Valence bonds for a Heisenberg magnet on a graph of six sites and six bonds

Site i has spin sᵢ and spin vector Sᵢ (ħ = 1). Enclose the lowest level E₀ of total spin 0, for
  (a) H = S₁·S₂ + S₂·S₃ + S₂·S₄ + S₃·S₅ + S₄·S₅ + S₅·S₆, with all spins 1/2
  (b) H = 2S₁·S₂ + S₂·S₃ + S₂·S₄ + S₃·S₅ + S₄·S₅ + 2S₅·S₆, with all spins 1/2
  (c) H = S₁·S₂ + 5S₂·S₃ + 5S₂·S₄ + 5S₃·S₅ + 5S₄·S₅ + S₅·S₆, with all spins 1/2
  (d) H = 3S₁·S₂ − S₂·S₃ − S₂·S₄ + S₃·S₅ + S₄·S₅ − S₅·S₆, with all spins 1/2

Bounds, including those on percentages, are rounded outwards (lower ones down, upper ones up). Percentages come from the rounded numbers as printed.

(a) Let (i j) be the singlet ↑ᵢ↓ⱼ − ↓ᵢ↑ⱼ. A basis is a = (1 2)(3 4)(5 6), b = (1 6)(2 3)(4 5), c = (1 2)(3 6)(4 5), d = (1 4)(2 3)(5 6), e = (1 6)(2 5)(3 4). The operator Tᵢⱼ = ½ − 2Sᵢ·Sⱼ is 1 minus the swap, and crossed bonds reduce by (1 3)(2 4) = (1 2)(3 4) + (1 4)(2 3). It turns a, b, c, d, e into
  T₁₂: 2a, −c, 2c, −a, −a
  T₂₃: −d, 2b, −b, 2d, −b
  T₂₄: a + d, b + e, −a − b − d − e, a + d, b + e
  T₃₅: a + c, b + e, a + c, −a − b − c − e, b + e
  T₄₅: −c, 2b, 2c, −b, −b
  T₅₆: 2a, −d, −a, 2d, −a
Here H = 3/2 + K/2 with K = −T₁₂ − T₂₃ − T₂₄ − T₃₅ − T₄₅ − T₅₆, and
  Ka = −6a
  Kb = −6b + c + d − 2e
  Kc = a + 2b − 5c + d + e
  Kd = a + 2b + c − 5d + e
  Ke = 2a − 2e

The characteristic polynomial is x⁵ + 24x⁴ + 220x³ + 952x² + 1920x + 1440 = (x + 2)(x + 6)²(x² + 10x + 20). The lowest root is −5 − √5 ≈ −7.2361. Hence E₀ = −1 − √5/2 ≈ −2.1180. The best single pairing, (1 3)(2 4)(5 6), has −3/2, so resonance supplies about 29% of E₀.

(b) Here H = 2 + K/2 with K = −2T₁₂ − T₂₃ − T₂₄ − T₃₅ − T₄₅ − 2T₅₆, and
  Ka = −10a
  Kb = −6b + 2c + 2d − 2e
  Kc = 2a + 2b − 7c + d + e
  Kd = 2a + 2b + c − 7d + e
  Ke = 4a − 2e

The characteristic polynomial is x⁵ + 32x⁴ + 384x³ + 2112x² + 5168x + 4480 = (x + 2)(x + 8)(x + 10)(x² + 12x + 28). The factor x² + 12x + 28 first vanishes at −6 − 2√2 ≈ −8.83. The lowest root is −10. Hence E₀ = −3. The best single pairing, (1 2)(3 4)(5 6), has −3, and is exact.

(c) Here H = 11/2 + K/2 with K = −T₁₂ − 5T₂₃ − 5T₂₄ − 5T₃₅ − 5T₄₅ − T₅₆, and
  Ka = −14a
  Kb = −30b + c + d − 10e
  Kc = a + 10b − 17c + 5d + 5e
  Kd = a + 10b + 5c − 17d + 5e
  Ke = 2a − 10e

The characteristic polynomial is x⁵ + 88x⁴ + 2940x³ + 46776x² + 356480x + 1047200 = (x + 10)(x + 14)(x + 22)(x² + 42x + 340). The lowest root is −21 − √101 ≈ −31.0499. Hence E₀ = −5 − √101/2 ≈ −10.0249. The best single pairing, (1 6)(2 4)(3 5), has −15/2, so resonance supplies about 25% of E₀.

(d) Here H = 1/2 + K/2 with K = −3T₁₂ + T₂₃ + T₂₄ − T₃₅ − T₄₅ + T₅₆, and
  Ka = −4a
  Kb = 3c − d
  Kc = −3a − 2b − 9c − d − e
  Kd = 5a + 2b + c + 5d + e
  Ke = 2a

The characteristic polynomial is x⁵ + 8x⁴ − 20x³ − 152x² − 32x = x(x + 4)(x³ + 4x² − 36x − 8). At x = −8.25 − u, x³ + 4x² − 36x − 8 is −(u³ + 20.75u² + 102.1875u + 0.265…), which has no zero for u ≥ 0, and at x = −8.24 it has the other sign, about 0.75. The factor x + 4 vanishes at −4 and x vanishes at 0. So the lowest root lies between −8.25 and −8.24. Hence −3.625 ≤ E₀ ≤ −3.62. The best single pairing, (1 2)(3 6)(4 5), has −3, so resonance supplies between 17% and 18% of E₀.